Weighted clusters for the spin-1/2 ring-exchange model on the rhombohedral lattice, J = (1, 0.3), K = 0.05

Spins 1/2 sit on the infinite rhombohedral lattice (triangular layers in ABC stacking). Its 3D cell has one site (A), and A(1,−1,0) is A shifted by (1,−1,0) cells. Each cell's six bonds form two symmetry classes:
class 1, J₁ = 1: A–A(1,−1,0), A–A(1,0,1), A–A(0,1,1) (in a layer, making sheets)
class 2, J₂ = 0.3: A–A(1,0,0), A–A(0,1,0), A–A(0,0,1) (between layers, making a connected net)
H = Σ J Sᵢ·Sⱼ + K Σ R counts each bond once, with K = 0.05 and ħ = 1. Each cell has a term R on the rings A–A(0,0,1)–A(1,−1,1)–A(1,−1,0), A–A(0,1,0)–A(1,1,1)–A(1,0,1) and A–A(0,1,1)–A(1,1,1)–A(1,0,0). It is the cyclic permutation of the four spins plus its inverse. Bound the ground-state energy per site, e.

Bounds are rounded outwards (lower ones down, upper ones up). Unless stated otherwise, gaps and percentages come from the printed numbers.

Let c₁, c₂ be the means of ⟨S·S⟩ over each class and r that of ⟨R⟩ over the rings. Then e = 3c₁ + 0.9 c₂ + 0.15 r. One bond has S·S = −3/4, 1/4 at total spin 0, 1, with levels −0.75, 0.25 in class 1; −0.225, 0.075 in class 2. R lies between −2 and 2. Term by term, e ≥ −3 × 0.75 − 3 × 0.225 − 3 × 0.1 = −3.2250.

Any state bounds e from above. These repeat a unit along the given cell vectors, perhaps with commuting or disjoint gates on top, so that interval arithmetic can evaluate them on the infinite lattice.
optimized unit | repeated by | e ≤
twelve unentangled spins | (2,−1,1) (1,2,1) (1,−1,−2) | −0.3937
one 14-site cluster | (2,−1,−1) (1,0,2) (0,3,1) | −0.4938
one 12-site cluster joined by three 4-site gates | (2,−1,1) (1,2,1) (1,−1,−2) | −0.5368

For Anderson's cluster bound, spread one cell's total couplings, 3 for c₁, 0.9 for c₂ and 0.15 for r, over the matching terms in a cluster, to make an operator W. Averaged over its symmetry copies, ⟨W⟩ = e in the ground state, so e ≥ λ for its lowest eigenvalue λ. The weights can be tuned, and other terms added with weights that cancel over equivalent places, since neither changes that average. These are six of 50 clusters tried with tuned weights, each the best trade-off of bound and simplicity in its size range, except V, picked as a weaker contrast:
I, a tetrahedron with two of its 24 neighbours: A, A(1,0,0), A(0,1,0), A(0,0,−1), A(−1,0,−1), A(−1,1,−1)
II, a triangle with five of its 22 neighbours: A, A(1,0,0), A(0,0,−1), A(0,1,0), A(1,−1,0), A(0,−1,−1), A(1,0,1), A(−1,0,−1)
III, a triangle with eight of its 22 neighbours: A, A(1,0,0), A(0,0,−1), A(0,1,0), A(1,−1,−1), A(1,−1,0), A(0,−1,−1), A(1,0,1), A(−1,0,−1), A(−1,1,0), A(0,1,1)
IV, a tetrahedron with nine of its 24 neighbours: A, A(1,0,0), A(0,1,0), A(0,0,−1), A(1,1,1), A(1,−1,−1), A(−1,1,−1), A(1,−1,0), A(−1,1,0), A(1,0,1), A(−1,0,−1), A(0,1,1), A(0,−1,−1)
V, A with its twelve neighbours: A, A(1,−1,0), A(−1,1,0), A(1,0,1), A(−1,0,−1), A(0,1,1), A(0,−1,−1), A(1,0,0), A(−1,0,0), A(0,1,0), A(0,−1,0), A(0,0,1), A(0,0,−1)
VI, a class-2 bond with twelve of its 18 neighbours and two further sites: A, A(1,0,0), A(0,1,0), A(0,0,−1), A(1,−1,0), A(1,0,1), A(−1,1,−1), A(2,−1,1), A(0,1,1), A(0,−1,−1), A(1,1,1), A(1,−1,−1), A(−1,1,0), A(−1,0,−1), A(2,−1,0), A(2,0,1)

The table has certified lower bounds on e, with the number of free weights in brackets. The gap is from a row's best bound to the best trial state's energy, relative to 0.5743, that state's depth below the infinite-temperature energy 0.0375.
cluster | sites | bonds by class | equal weights | tuned weights | added pair terms | added four-site terms | gap | seconds
I | 6 | 6+5 | −1.2603 | −1.0279 (9) | −1.0248 (10) | −0.9597 (23) | 74% | <0.1
II | 8 | 10+7 | −1.1158 | −0.9424 (8) | −0.9352 (10) | −0.8633 (43) | 57% | 0.2
III | 11 | 17+11 | −0.9408 | −0.7728 (16) | −0.7683 (26) | not run | 40% | 0.6
IV | 13 | 21+15 | −0.9114 | −0.7405 (7) | −0.7336 (11) | not run | 34% | 2
V | 13 | 18+18 | −0.9001 | −0.7612 (3) | none free | −0.7407 (18) | 36% | 2
VI | 16 | 28+19 | −0.8960 | −0.7246 (15) | −0.7168 (29) | not run | 31% | 34
On VI, tuned weights close 48% of the gap from −0.8960 and added pair terms 2.2%.

Number the sites of VI from 1 to 16. Each row's terms share its weight evenly.
for | terms | equal weight | mean in a ground state of that W | tuned weight
c₁ | 1–5, 1–6, 2–3, 2–4 | 3/7 | −0.174 | 0.838
c₁ | 1–9, 1–10, 2–11, 2–12 | 3/7 | −0.094 | 0.695
c₁ | 1–13, 1–14, 2–15, 2–16 | 3/7 | −0.122 | 0.722
c₁ | 3–4, 5–6 | 3/14 | −0.030 | 0.21
c₁ | 3–7, 4–7, 5–8, 6–8 | 3/7 | −0.337 | 0.025
c₁ | 3–11, 4–12, 5–10, 6–9 | 3/7 | −0.289 | 0.154
c₁ | 9–13, 10–14, 11–16, 12–15 | 3/7 | −0.307 | 0.262
c₁ | 13–14, 15–16 | 3/14 | −0.409 | 0.094
c₂ | 1–2 | 9/190 | 0.040 | 0.184
c₂ | 1–3, 1–4, 2–5, 2–6 | 18/95 | −0.199 | 0.48
c₂ | 3–9, 4–10, 5–12, 6–11 | 18/95 | 0.099 | 0.126
c₂ | 3–13, 4–14, 5–15, 6–16 | 18/95 | −0.127 | 0.145
c₂ | 7–13, 7–14, 8–15, 8–16 | 18/95 | −0.121 | −0.02
c₂ | 9–11, 10–12 | 9/95 | −0.392 | −0.015
r | 1–9–11–2, 10–1–2–12 | 0.025 | −0.770 | 0.052
r | 1–3–11–6, 3–9–6–2, 4–1–5–12, 10–4–2–5 | 0.05 | −0.625 | 0.045
r | 2–6–8–15, 5–2–16–8, 7–13–1–4, 14–7–3–1 | 0.05 | −1.204 | 0.052
r | 5–6–16–15, 14–13–3–4 | 0.025 | −0.934 | 0.001
Equal weights let c₁ be −0.409 on 13–14 but −0.030 on the equivalent 3–4. Tuning gives these two terms the weights 0.047 and 0.11, and both means become −0.183 in a mixture of the tuned W's lowest states. For total Sᶻ = 0, 1, 2, 3, 4, W's lowest levels are −0.7248, −0.7244, −0.7074, −0.6878, −0.6760, and no other sector goes below the least of them. With these rounded weights, interval Cholesky factorization proves W ≥ −0.7248, so e ≥ −0.7248. The table's −0.7246 comes from a separate certificate, with the weights tuned to seven decimals.

That optimum still tells apart operators that the lattice makes equivalent. Added terms equalize the sets (a), (b) and (c) in turn, each the best of up to four tried, using nine of the 14 further free weights.
set | added terms | mean just before its turn | weight
(a) | S·S on 1–15, 1–16, 2–13, 2–14 | 0.051 | 0.088
(a) | S·S on 3–5, 4–6 | 0.034 | 0.028
(a) | S·S on 3–10, 4–9, 5–11, 6–12 | 0.029 | −0.011
(a) | S·S on 7–9, 7–10, 8–11, 8–12 | −0.009 | −0.06
(a) | S·S on 9–16, 10–15, 11–13, 12–14 | −0.005 | −0.045
(b) | S·S on 3–15, 4–16, 5–13, 6–14 | −0.058 | 0.087
(b) | S·S on 7–11, 7–12, 8–9, 8–10 | −0.139 | −0.08
(b) | S·S on 9–10, 11–12 | −0.095 | −0.007
(c) | S·S on 1–8, 2–7 | 0.146 | −0.049
(c) | S·S on 3–12, 4–11, 5–9, 6–10 | 0.167 | −0.004
(c) | S·S on 3–16, 4–15, 5–14, 6–13 | 0.171 | 0.025
(c) | S·S on 9–14, 10–13, 11–15, 12–16 | 0.175 | 0.028
The 18 earlier weights are now 0.869, 0.716, 0.778, 0.186, −0.019, 0.132, 0.252, 0.086, 0.226, 0.501, 0.096, 0.139, −0.029, −0.033, 0.048, 0.049, 0.047, 0.006. With this rounding, W ≥ −0.7185, so e ≥ −0.7185, a gain of 0.0063. With unrounded weights, the three steps bring 42%, 48% and 10% of the gain. The table's −0.7168 comes from a separate certificate, with all 29 free weights tuned to seven decimals.

The best lower bound is the table's entry for VI with added pair terms, whose certificate isn't printed. So −0.7168 ≤ e ≤ −0.5368, which is 0.1431 to 0.3231 below the unentangled state's −0.3937. Diagonalizing 15 sites with periods (2,−1,2) (1,2,1) (1,−1,−2) gives an uncertified −0.5585.
uncertified mean | optimum of cluster VI | best trial state | difference × coefficient in e
c₁ | −0.1800 | −0.1679 | 0.0363
c₂ | −0.0829 | −0.0077 | 0.0677
r | −0.6810 | −0.1746 | 0.0760
The last column adds up to 0.1800, which is cluster VI's gap.

Retuning cluster IV, without added terms, at other values of K gives these bounds, beside its uncertified means:
K | e ≥ | c₁ | c₂ | r
−0.55 | −2.4400 | −0.09 | −0.11 | 1.26
−0.35 | −1.7245 | −0.13 | −0.14 | 1.15
−0.15 | −1.0556 | −0.15 | −0.13 | 1.06
0.25 | −1.2932 | −0.14 | −0.12 | −1.01
0.45 | −1.9148 | −0.13 | −0.12 | −1.06
0.85 | −3.2068 | −0.11 | −0.11 | −1.09
Used as a trial state at another K, the original ground state has energy e + (3r)(K − 0.05), which can't be below that row's bound. Since e ≤ −0.5368, K = 0.85 gives r ≥ (−3.2068 + 0.5368)/2.4 ≥ −1.113 and K = −0.15 gives r ≤ (−1.0556 + 0.5368)/(−0.6) ≤ 0.865.